Extinction rate of a population with infection

Each site of an infinite chain is empty (0) or holds a particle (1). Strings of adjacent sites change as follows:
1 → 0 at rate 1
10 → 11 and 01 → 11 at rate 0.25 each
Bound the gap α above the empty state: the supremum of the rates at which the mean particle number decays exponentially from every finite start.

Bounds are rounded outwards (lower ones down, upper ones up). Percentages come from the printed bounds.

Let [w] count the occurrences of a pattern w, with * for any site, and let a prime denote the expected rate of change. Empty sites can be eliminated, as in [10] = [1] − [11]. Then
[1]′ = −0.5[1] − 0.5[11]
[11]′ = 0.5[1] − 2.5[11] + 0.5[1*1] − 0.5[111]

Lower bounds. These equations need not close. It is enough to find a combination F, at least a multiple of the particle number, with F′ ≤ −γF in every finite configuration; then α ≥ γ.
- F = [1] has F′ = −0.5[1] − 0.5[11]. On the configurations 1, 11, 101, 111, 1001, 1011, 1101, 1111, −F′/F is 0.50, 0.75, 0.50, 0.83, 0.50, 0.67, 0.67, 0.88. In general −F′ − 0.5F = 0.5[11] ≥ 0, so α ≥ 0.5.
- F = 15[1] − 4[11] = 11[1] + 4[01] has F′ = −9.5[1] + 2.5[11] − 2[1*1] + 2[111]. On the configurations 1, 11, 101, 111, 1001, 1011, 1101, 1111, −F′/F is 0.63, 0.63, 0.70, 0.64, 0.63, 0.68, 0.68, 0.64. In general −F′ − 0.63F = 0.05[1] + 0.02[11] + 2[101] ≥ 0, so α ≥ 0.63.

Upper bounds. Ending the process once its particles span more than 3 sites only speeds the decay. The shapes 1, 11, 101, 111 then have the generator G = [[−1.5,0.5,0,0], [2,−2.5,0,0.5], [2,0,−3,0.5], [0,2,1,−3.5]]. The vector f = (9, 14, 11, 14) has −Gf = (6.5, 10, 8, 10) ≤ 0.728f, so α ≤ 0.728. Widths 2, 4, 6, 9, 12 with f optimized give 0.882, 0.667, 0.6420, 0.63866, 0.638526 (the last in 4 s).

An F with F′ ≥ −γF likewise gives α ≤ γ. Linear programs over the patterns up to each length, verified in integers, give:
length | α ≥ | α ≤ | seconds
1 | 0.500 | 1.00 | 0.2
2 | 0.6339 | 0.720 | 0.2
3 | 0.63810 | 0.664 | 0.2
4 | 0.638470 | 0.6466 | 0.2
5 | 0.638510 | 0.6412 | 0.2
6 | 0.638510 | 0.63942 | 0.4
8 | 0.638510 | 0.63863 | 7

So 0.638510 ≤ α ≤ 0.638526, a width of 0.0025% of the upper bound. Counts of single sites reach 78% of the upper bound.